The best order of 8 unequal ions in a linear harmonic trap

8 classical particles move on the x axis: 4 of kind A (charge q = 1, trap energy 0.5x²), 3 of kind B (charge q = 4, trap energy x²) and 1 of kind C (charge q = 4, trap energy 1.5x²). A pair at distance r adds qq′/r. Find the order in the ground state, and enclose its energy E₀.

Bounds, including the cost of other orders, are rounded outwards (lower ones down, upper ones up), and the closest rival's energy down and its slack up. Percentages come from the printed bounds.

Clusters first. Write each trap energy as kx²/2. The k total 13, so Lagrange's identity bounds the trap energy below by Σ_pairs kk′r²/26, and each pair can be minimized alone.
pair | number | energy | best r | minimum
AA | 6 | (1/26)r² + 1/r | 2.351 | 0.6379
AB | 12 | (1/13)r² + 4/r | 2.962 | 2.0253
AC | 4 | (3/26)r² + 4/r | 2.588 | 2.3184
BB | 3 | (2/13)r² + 16/r | 3.733 | 6.4300
BC | 3 | (3/13)r² + 16/r | 3.261 | 7.3605
So E₀ ≥ 78.77. The sum of a triple's three such pair energies has the minimum (certified as below) AAA 2.135 (×4), AAB 5.059 (×18), ACA 5.724 (×6), BAB 10.995 (×12), BAC 12.441 (×12), BBB 21.522 (×1), BCB 22.657 (×3). Each pair lies in 6 triples, and dividing the total by 6 gives E₀ ≥ 84.11. The 70 clusters of 4, divided by 15, give 88.59. The 56 clusters of 5, divided by 20, give 92.44.

In a fixed order each pair energy is convex in x′ − x, so it lies above its tangent at trial positions, a constant force qq′/r². The particles then decouple. With G the net force on one from the others, minimizing kx²/2 − Gx gives E ≥ E_trial − Σ (kx − G)²/(2k) for that whole order. Take BACAAABB at −3.463, −2.156, −1.105, −0.171, 0.373, 0.926, 1.934, 3.7. For each later particle, a row gives the distance, the pair energy and the force on that particle.
B₁ | 1.307, 3.060444, 2.34158 | 2.358, 6.785411, 2.87761 | 3.292, 1.215067, 0.3691 | 3.836, 1.042753, 0.27183 | 4.389, 0.911369, 0.20765 | 5.397, 2.96461, 0.54931 | 7.163, 2.233701, 0.31184
A₂ | 1.051, 3.805899, 3.62122 | 1.985, 0.503778, 0.25379 | 2.529, 0.395413, 0.15635 | 3.082, 0.324465, 0.10528 | 4.09, 0.977995, 0.23912 | 5.856, 0.68306, 0.11664
C₃ | 0.934, 4.282655, 4.58528 | 1.478, 2.70636, 1.8311 | 2.031, 1.969473, 0.96971 | 3.039, 5.26489, 1.73244 | 4.805, 3.329865, 0.693
A₄ | 0.544, 1.838235, 3.37911 | 1.097, 0.911577, 0.83097 | 2.105, 1.900238, 0.90273 | 3.871, 1.033325, 0.26694
A₅ | 0.553, 1.808318, 3.27001 | 1.561, 2.56246, 1.64155 | 3.327, 1.202284, 0.36137
A₆ | 1.008, 3.968254, 3.93676 | 2.774, 1.441961, 0.51981
B₇ | 1.766, 9.060023, 5.13025
particle | G | kx | slack
B₁ | −6.92892 | −6.926 | 2.1×10⁻⁶
A₂ | −2.15082 | −2.156 | 1.3×10⁻⁵
C₃ | −3.3127 | −3.315 | 8.8×10⁻⁷
A₄ | −0.17158 | −0.171 | 1.7×10⁻⁷
A₅ | 0.36546 | 0.373 | 2.8×10⁻⁵
A₆ | 0.92705 | 0.926 | 5.5×10⁻⁷
B₇ | 3.87166 | 3.868 | 3.3×10⁻⁶
B₈ | 7.39985 | 7.4 | 5.6×10⁻⁹
The rows' pair energies sum to 18.213355 + 6.69061 + 17.553243 + 5.683375 + 5.573062 + 5.410215 + 9.060023, and the trap adds 34.091354. The minimum for BACAAABB is therefore in [102.27518, 102.27524].

trial for BACAAABB | lower | upper | gap/E₀
equal spacing 1 from −3.5, matched to the equilibrium | 2 | 110 | 106%
equilibrium rounded to 0.1 | 100.0 | 102.4 | 2.3%
equilibrium rounded to 0.01 | 102.241 | 102.277 | 0.035%
equilibrium rounded to 0.001 | 102.275187 | 102.275237 | 4.9×10⁻⁵%
Measured from the final upper bound, the cluster bounds leave 23%, 18%, 13% and 9.6%.

The closest rival, BAACAABB, taken at −3.46, −2.2, −1.57, −0.61, 0.33, 0.91, 1.93, 3.7, has the unbalanced forces −0.0399, 0.0087, −0.0411, 0.1228, 0.0213, −0.0892, 0.0319, 0.0055, so it can't go below its energy less its slack, 102.3131 − 0.0083 = 102.3048. Certifying all 140 orders (up to reflection) at their equilibria, in interval arithmetic, took 0.3 s. The table has the lowest 14 and the highest two.
rank | order | spacings | E, at least
1 | BACAAABB | 1.31, 1.05, 0.93, 0.54, 0.55, 1.01, 1.77 | 102.275233
2 | BAACAABB | 1.26, 0.63, 0.96, 0.94, 0.58, 1.02, 1.77 | 102.3126
3 | BBAAAACB | 1.76, 1.00, 0.54, 0.52, 0.54, 0.96, 1.84 | 102.383
4 | BAAACABB | 1.25, 0.61, 0.57, 0.93, 0.98, 1.06, 1.78 | 102.446
5 | BAAAACBB | 1.24, 0.60, 0.55, 0.54, 0.92, 1.55, 1.78 | 102.749
6 | BABAACAB | 1.28, 1.01, 0.96, 0.56, 0.94, 1.05, 1.31 | 103.046
7 | BABAAACB | 1.28, 1.01, 0.95, 0.54, 0.54, 0.96, 1.84 | 103.120
8 | BAACABAB | 1.26, 0.63, 0.97, 0.97, 1.00, 1.02, 1.28 | 103.152
9 | BAAACBAB | 1.24, 0.61, 0.57, 0.93, 1.47, 1.02, 1.29 | 103.45
10 | BAABACAB | 1.25, 0.62, 0.94, 0.97, 0.98, 1.05, 1.31 | 103.67
11 | BAABAACB | 1.24, 0.62, 0.93, 0.93, 0.56, 0.97, 1.84 | 103.68
12 | BAABCAAB | 1.25, 0.62, 0.94, 1.44, 0.97, 0.63, 1.26 | 103.95
13 | BAAABACB | 1.23, 0.60, 0.56, 0.91, 0.96, 1.00, 1.84 | 104.06
14 | BAAABCAB | 1.23, 0.60, 0.56, 0.91, 1.43, 1.05, 1.31 | 104.22
139 | AAAABBBC | 0.71, 0.59, 0.56, 0.88, 1.41, 1.46, 1.54 | 114.79
140 | AAABBBCA | 0.71, 0.61, 0.92, 1.43, 1.44, 1.46, 1.20 | 114.95
The first equilibrium's energy is at most 102.275234. So 102.275233 ≤ E₀ ≤ 102.275234, and the ground state is BACAAABB. Any inequivalent order costs at least 0.037 more, about 0.036% of E₀.